Spin conditions in density-matrix bounds: FeCH₂⁺, (9e, 7o)

The model geometry, chosen for the quartet, is planar C2v, with these bond lengths in Å: Fe–C 1.80; each C–H 1.11. Angle: H1–C–H2 114°. H is the Coulomb Hamiltonian of 9 electrons in the 7 natural orbitals of a CASSCF/cc-pVDZ solution, averaged equally over ⁴B₁ and ²A₂, with 12 inner orbitals (7 a₁, 2 b₁, 3 b₂) kept full. This finite model is defined by its integrals in double precision, and its lower bounds say nothing about the continuum.

Orbitals (C2v labels; main atomic weights):
1 (a₁): σ(Fe–C); C 2p 60%, Fe 3d 19%
2 (a₁): Fe 3d
3 (b₁): π(Fe–C); Fe 3d 62%, C 2p 37%
4 (b₂), 5 (a₂): Fe 3d
6 (a₁): σ*(Fe–C); Fe 3d 82%, C 2p 9%
7 (b₁): π*(Fe–C); C 2p 57%, Fe 3d 38%

The determinant Φ with occupations |2221110⟩ and unpaired spins up lies at −1301.0242 hartree. E is H's lowest quartet eigenvalue, in millihartree (mEh) from there, and −E will be called the correlation energy. How much does each way of imposing the spin tighten the lower bound, and can the bounds order the quartet and the doublet of this H?

Energy bounds are rounded outwards (lower ones down, upper ones up). The gaps and percentages that follow come from the printed numbers.

⟨H⟩ is linear in the one- and two-electron density matrices (the moments), so its minimum under conditions that every state obeys is a lower bound, here certified in interval arithmetic. The minimizing moments are called the optimum. With annihilators a, occupations n = a†a and their total N, ⟨B†B⟩ ≥ 0 for any linear combination B of monomials aa (D), a†a† (Q) or a†a (G). For aaa (T1) or a†aa (T2), the three-electron terms cancel in ⟨B†B + BB†⟩ ≥ 0. T2′ is ⟨B†B + CC†⟩ ≥ 0, where C is of type a†aa and B adds single annihilators to it.

Full CI (52 ⁴B₁ functions) gives a state Ψ with the leading weights |2221110⟩ 0.672, |2211111⟩ 0.155, |2201112⟩ 0.133, |2121120⟩ 0.019, |1211121⟩ 0.011, |1221120⟩ 0.0028 and occupations 1.985, 1.974, 1.558, 1.001, 1.001, 1.039, 0.442. Another quartet lies only about 8.2 mEh higher, so an optimum may resemble a mixture of states more than Ψ. Ψ proves E ≤ −138.856 and is numerically exact, so a lower bound's gap to that is its own slack. The lowest doublet (²A₂, led by |2222100⟩ 0.700, |2202102⟩ 0.117) is at most −75.679 and the lowest sextet (⁶B₁, led by |2211111⟩ 0.975, |2111121⟩ 0.022) is at most −104.7.

With only ⟨X(N − 9)⟩ = 0, for X = 1 or a†a, every spin is admitted. ⟨X(S_z − 3/2)⟩ = 0 admits every S ≥ 3/2. ⟨S²⟩ = 15/4 on spin-averaged moments admits mixtures, such as 5/8 doublet and 3/8 sextet (5/8×3/4 + 3/8×35/4 = 15/4). Those trial states give 5/8×(−75.679) + 3/8×(−104.7) ≈ −86.6, which is above E, so this mixture does no harm. One can also fix ⟨S²⟩ together with any S_z of the quartet. In the top component, S_z = 3/2, which is Ψ's and has 6 ↑ and 3 ↓ electrons, ⟨S₋S₊⟩ = 15/4 − 3/2×5/2 = 0, so ⟨XS₊⟩ = 0 as well.

Lower bounds on E, with gaps over the correlation energy (– was not run):
imposed | moments | DQG | DQG+T1 | DQG+T1+T2′ | seconds | ⟨S²⟩ at DQG
no spin | 203 | −172.3 (24%) | −167.4 (21%) | −148.04 (6.6%) | 0.09/0.2/0.7 | 3.72
S², averaged | 203 | −172.3 (24%) | −167.3 (20%) | −147.81 (6.4%) | 0.08/0.2/0.8 | 3.75
S_z = 3/2 alone | 493 | −154.76 (11%) | −142.83 (2.9%) | – | 0.2/0.6 | 4.63
S², S_z = 1/2 | 493 | −171.1 (23%) | −165.3 (19%) | – | 0.3/0.5 | 3.75
S², S_z = 3/2, S₊ | 493 | −150.08 (8.1%) | −141.63 (2.0%) | −138.940 (0.060%) | 0.3/0.7/4.2 | 3.75

The top component closes 66% of the averaged DQG gap. In a true quartet, the projection theorem gives that component's n↑, n↓ = n/2 ± 2/5 ⟨s·S⟩ for an orbital with occupation n and spin s. At the DQG optima (uncertified):
orbital | n↑, n↓ in Ψ | top component | averaged n | averaged ⟨s·S⟩ | implied n↑, n↓
1 | 0.998, 0.986 | 0.998, 0.950 | 1.935 | −0.011 | 0.963, 0.972
2 | 1.000, 0.974 | 0.996, 0.822 | 1.354 | 0.759 | 0.981, 0.373
3 | 0.797, 0.761 | 0.799, 0.752 | 1.586 | 0.031 | 0.805, 0.781
4 | 0.972, 0.029 | 0.970, 0.113 | 1.280 | 0.924 | 1.010, 0.270
5 | 0.975, 0.026 | 0.966, 0.107 | 1.283 | 0.851 | 0.982, 0.301
6 | 0.988, 0.050 | 0.987, 0.075 | 1.082 | 1.097 | 0.980, 0.102
7 | 0.269, 0.173 | 0.285, 0.182 | 0.480 | 0.099 | 0.280, 0.200
No quartet has n₄↑ = 1.010.

With S_z = 3/2 alone, the DQG optimum breaks ⟨XS₊⟩ = 0 for X = a†₅↓a₅↑.
term of XS₊ | Ψ | that optimum
a†₁↑a†₅↓a₅↑a₁↓ | 0.000 | −0.001
a†₂↑a†₅↓a₅↑a₂↓ | 0.000 | 0.031
a†₃↑a†₅↓a₅↑a₃↓ | −0.039 | −0.020
a†₄↑a†₅↓a₅↑a₄↓ | 0.026 | 0.061
n₅↓ − n₅↑n₅↓ | 0.025 | 0.078
a†₅↓a†₆↑a₆↓a₅↑ | 0.017 | 0.058
a†₅↓a†₇↑a₇↓a₅↑ | −0.029 | 0.014
sum | 0.000 | 0.221

Even in the top component, the DQG optimum violates T1, for example on orbitals 2, 5 [Fe 3d]. For B = a₅↓a₅↑a₂↓ (braces are anticommutators), {B†, B} = n₂↓n₅↑n₅↓ + (1−n₂↓)(1−n₅↑)(1−n₅↓) = 1 − n₂↓ − n₅↑ − n₅↓ + n₂↓n₅↑ + n₂↓n₅↓ + n₅↑n₅↓ has the rounded mean 0.000 in Ψ, but −0.011 in that optimum. Alone, this inequality gives E ≥ −150.02, closing 0.5% of the gap.

There too, the DQG optimum violates T2, for example on orbitals 1 [σ(Fe–C)], 3 [π(Fe–C)], 6 [σ*(Fe–C)] and 7 [π*(Fe–C)]. Take B₁ = a†₁↓a₇↓a₇↑, B₂ = a†₆↓a₇↑a₃↓ and B₃ = a†₆↓a₇↓a₃↑.
rounded mean of | Ψ | DQG
{B₁†, B₁} = (1−n₁↓)n₇↑n₇↓ + n₁↓(1−n₇↑)(1−n₇↓) = n₁↓ − n₁↓n₇↑ − n₁↓n₇↓ + n₇↑n₇↓ | 0.694 | 0.691
{B₂†, B₂} = n₃↓(1−n₆↓)n₇↑ + (1−n₃↓)n₆↓(1−n₇↑) | 0.060 | 0.061
{B₃†, B₃} = n₃↑(1−n₆↓)n₇↓ + (1−n₃↑)n₆↓(1−n₇↓) | 0.044 | 0.043
{B₁†, B₂} = [n₇↑ + (1−n₇↑)]a†₆↓a†₇↓a₃↓a₁↓ = a†₆↓a†₇↓a₃↓a₁↓ | 0.019 | 0.102
{B₁†, B₃} = −[n₇↓ + (1−n₇↓)]a†₆↓a†₇↑a₃↑a₁↓ = −a†₆↓a†₇↑a₃↑a₁↓ | −0.079 | −0.118
{B₂†, B₃} = [(1−n₆↓) + n₆↓]a†₃↓a†₇↑a₇↓a₃↑ = a†₃↓a†₇↑a₇↓a₃↑ | 0.042 | 0.033
For B = B₁ − 2B₂ + 3B₃, the last column gives ⟨B†B + BB†⟩ = 0.691 + 4×0.061 + 9×0.043 − 4×0.102 − 6×0.118 − 12×0.033 = −0.190, against 0.276 in Ψ. Alone, this 3×3 block gives E ≥ −149.65, closing 3.8% of the gap.

With averaged moments, the DQG optimum violates T1, for example on orbitals 2 [Fe 3d], 3 [π(Fe–C)], 6 [σ*(Fe–C)] and 7 [π*(Fe–C)]. Take B₁ = a₇↑a₃↑a₂↓ and B₂ = a₇↑a₆↓a₃↑.
rounded mean of | averaged Ψ | DQG
{B₁†, B₁} = n₂↓n₃↑n₇↑ + (1−n₂↓)(1−n₃↑)(1−n₇↑) = 1 − n₂↓ − n₃↑ − n₇↑ + n₂↓n₃↑ + n₂↓n₇↑ + n₃↑n₇↑ | 0.053 | 0.012
{B₂†, B₂} = n₃↑n₆↓n₇↑ + (1−n₃↑)(1−n₆↓)(1−n₇↑) | 0.062 | 0.007
{B₁†, B₂} = −[n₃↑n₇↑ − (1−n₃↑)(1−n₇↑)]a†₂↓a₆↓ = (1 − n₃↑ − n₇↑)a†₂↓a₆↓ | −0.001 | −0.038
In the last column the cross term's size exceeds the Cauchy–Schwarz limit √(0.012×0.007) = 0.009. For B = B₁ + B₂, ⟨B†B + BB†⟩ = 0.012 + 0.007 − 2×0.038 = −0.057, against 0.113 in the averaged Ψ.

The doublet is bounded with averaged moments and ⟨S²⟩ = 3/4. With the top component's bounds and the two trial energies, that encloses its height above the quartet.
conditions | doublet ≥ | at least | at most
DQG | −132.3 | −132.3 − (−138.856) = 6.556 | −75.679 − (−150.08) = 74.401
DQG+T1 | −124.3 | −124.3 − (−138.856) = 14.556 | −75.679 − (−141.63) = 65.951
DQG+T1+T2′ | −88.58 | −88.58 − (−138.856) = 50.276 | −75.679 − (−138.940) = 63.261
DQG proves that the quartet is the lower of the two in these orbitals, and the last rung pins the splitting to a width of 12.985, or 21% of the trial energies' difference.